Building a superpotential for a cored logarithmic potential, one function at a time

In the continuum in three dimensions, H = −∇² + V(r) (ħ = 1, mass ½), with V(r) = 0.5 ln(1 + r²). Bound the lowest level E with ℓ = 0 and with ℓ = 1 by factorizing H. Errors are relative to the kinetic energy.

Bounds are rounded outwards (lower ones down, upper ones up). Errors come from the printed numbers, unless stated otherwise.

For ℓ = 0 and any φ(r), let A = d/dr − 1/r + φ. On reduced radial functions H = A†A + L, where L = V + φ′ + 2φ/r − φ², so E ≥ inf L (Barta), as A†A ≥ 0. If the solution of Au = 0 has a finite norm and energy, it gives the upper bound ⟨L⟩. Maximizing inf L is a convex problem. Of 27 candidate terms, each step adds the one that does best and can be rounded and proved in interval arithmetic, with near ties going to the shorter formula. A few of the others, picked by rank, are compared with it, using unrounded and uncertified optima. The tables give each step's bounds, L at a few radii, and the time to round and prove the lower bound. Errors are measured from the middle of the node count's interval.

1. Alone, r/√(4 + r²) leaves an error of 8.8%. Using r/(4 + r²) instead would make it 5.1 times as large, and using r e^(−0.5r) instead would make it 5.1 times as large. With φ = 0.8r/√(4 + r²), L = 0.5 ln(1 + r²) + 2.4/√(4 + r²) − 0.64r²/(4 + r²) − 0.8r²/(4 + r²)^(3/2) ≥ 1.191, tightest at r ≈ 2.1. Here u = r exp(−0.8√(4 + r²)).
2. Adding r e^(−0.1r) removes 54% of the error. That gain would be 90% as large with r/√(100 + r²), under 1% with 1/√r and under 1% with a constant. With φ = 0.6r/√(4 + r²) + 0.104r e^(−0.1r), L = 0.5 ln(1 + r²) + 0.312e^(−0.1r) − 0.0104r e^(−0.1r) − 0.010816r²e^(−0.2r) + 1.8/√(4 + r²) − 0.1248r²e^(−0.1r)/√(4 + r²) − 0.36r²/(4 + r²) − 0.6r²/(4 + r²)^(3/2) ≥ 1.209, tightest at r ≈ 0.14 and 2.8. Here u = r exp(−0.6√(4 + r²) + 10.4e^(−0.1r) + 1.04r e^(−0.1r)).
3. Adding r/(4 + r²) removes 92% of the error. That gain would be 99.9% as large with r e^(−r), 78% with a constant and 56% with 1/r. With φ = 0.02r/√(4 + r²) + 0.2636r e^(−0.1r) + 0.564r/(4 + r²), φ′ = 0.08/(4 + r²)^(3/2) + 0.02636(10 − r)e^(−0.1r) − 0.564(2 + r)(r − 2)/(4 + r²)² and L ≥ 1.2233, tightest at r ≈ 2.1 and 4.6.
4. Adding r e^(−r²) removes 71% of the error. That gain would be 91% as large with r/√(1 + r²). With φ = 0.14r/√(4 + r²) + 0.2338r e^(−0.1r) + 0.4157r/(4 + r²) + 0.0072r e^(−r²), φ′ = 0.56/(4 + r²)^(3/2) + 0.02338(10 − r)e^(−0.1r) − 0.4157(2 + r)(r − 2)/(4 + r²)² + 0.0072(1 − 2r²)e^(−r²) and L ≥ 1.22423, tightest at r ≈ 1.7 and 3.6.
5. Adding r e^(−0.01r²) removes 55% of the error. That gain would be 95% as large with r/√(100 + r²). With φ = 0.034r/√(4 + r²) + 0.389r e^(−0.1r) + 0.4232r/(4 + r²) + 0.0043r e^(−r²) − 0.093963r e^(−0.01r²), φ′ = 0.136/(4 + r²)^(3/2) + 0.0389(10 − r)e^(−0.1r) − 0.4232(2 + r)(r − 2)/(4 + r²)² + 0.0043(1 − 2r²)e^(−r²) + 0.00187926(r² − 50)e^(−0.01r²) and L ≥ 1.22444, tightest at r ≈ 0.96, 1.7 and 3.9.

A validated node count gives 1.224608771 < E < 1.224608772, with a kinetic energy near 0.380.
step | lower | error | upper | error | L(0.3) | L(1.2) | L(2.1) | L(3.3) | L(6) | time
1 | 1.191 | 8.8% | 1.2297 | 1.3% | 1.207 | 1.215 | 1.191 | 1.240 | 1.495 | 20 ms
2 | 1.209 | 4.1% | 1.22479 | 0.048% | 1.212 | 1.239 | 1.218 | 1.213 | 1.311 | 40 ms
3 | 1.2233 | 0.34% | 1.2246115 | 0.00072% | 1.2253 | 1.2265 | 1.2234 | 1.2248 | 1.2323 | 0.1 s
4 | 1.22423 | 0.10% | 1.2246150 | 0.0016% | 1.22739 | 1.22448 | 1.22430 | 1.22428 | 1.2411 | 0.2 s
5 | 1.22444 | 0.044% | 1.22460891 | 0.000036% | 1.2348 | 1.22446 | 1.22444 | 1.22446 | 1.22542 | 0.2 s

Refitting without one term multiplies the final unrounded error by 2.8 (r/√(4 + r²)), 7.9 (r e^(−0.1r)), 19 (r/(4 + r²)), 4.1 (r e^(−r²)) and 2.1 (r e^(−0.01r²)). At step 5 the dual optimum (uncertified), the lowest-energy distribution that these terms can't rule out, puts probabilities 0.2425, 0.1279, 0.4187, 0.2106 and 0.0003 at r ≈ 0.950, 1.81, 2.25, 3.94 and 9.05. Its ⟨r⟩ ≈ 2.24 and ⟨V⟩ ≈ 0.844 compare with the true 2.24 and 0.845.

For ℓ = 1, L = V + φ′ + 4φ/r − φ².

1. Alone, r e^(−0.2r) leaves an error of 7.7%. Using r/√(4 + r²) instead would make it 1.4 times as large, and using r/(25 + r²) instead would make it 2.6 times as large. With φ = 0.37r e^(−0.2r), L = 0.5 ln(1 + r²) + 1.85e^(−0.2r) − 0.074r e^(−0.2r) − 0.1369r²e^(−0.4r) ≥ 1.668, tightest at r ≈ 3.5.
2. Adding r e^(−0.04r²) removes 73% of the error. That gain would be 48% as large with r/√(100 + r²). With φ = 0.61r e^(−0.2r) − 0.179r e^(−0.04r²), L = 0.5 ln(1 + r²) + 3.05e^(−0.2r) − 0.122r e^(−0.2r) − 0.895e^(−0.04r²) + 0.01432r²e^(−0.04r²) − 0.3721r²e^(−0.4r) + 0.21838r²e^(−0.04r(5 + r)) − 0.032041r²e^(−0.08r²) ≥ 1.6932, tightest at r ≈ 2.9.
3. Adding r/√(100 + r²) removes 83% of the error. That gain would be 98% as large with r e^(−0.1r). With φ = 0.447r e^(−0.2r) − 0.099r e^(−0.04r²) + 0.3226r/√(100 + r²), φ′ = 0.0894(5 − r)e^(−0.2r) + 0.00396(2r² − 25)e^(−0.04r²) + 32.26/(100 + r²)^(3/2) and L ≥ 1.7008, tightest at r ≈ 2.9 and 5.0.

A validated node count gives 1.702358 < E < 1.702359, with a kinetic energy near 0.448.
step | lower | error | upper | error | L(1) | L(2.2) | L(3.4) | L(4.9) | L(8) | time
1 | 1.668 | 7.7% | u ∉ L² | – | 1.709 | 1.694 | 1.669 | 1.705 | 1.984 | 20 ms
2 | 1.6932 | 2.0% | u ∉ L² | – | 1.7904 | 1.7021 | 1.6954 | 1.7011 | 1.7427 | 40 ms
3 | 1.7008 | 0.35% | 1.70256 | 0.045% | 1.7037 | 1.7012 | 1.7010 | 1.7008 | 1.7675 | 90 ms

At step 3 the dual optimum (uncertified), the lowest-energy distribution that these terms can't rule out, puts probabilities 0.083, 0.510 and 0.407 at r ≈ 1.40, 2.73 and 5.07. Its ⟨r⟩ ≈ 3.57 and ⟨V⟩ ≈ 1.26 compare with the true 3.56 and 1.25.

These factorizations alone put the excitation energy between 0.4761 and 0.4782.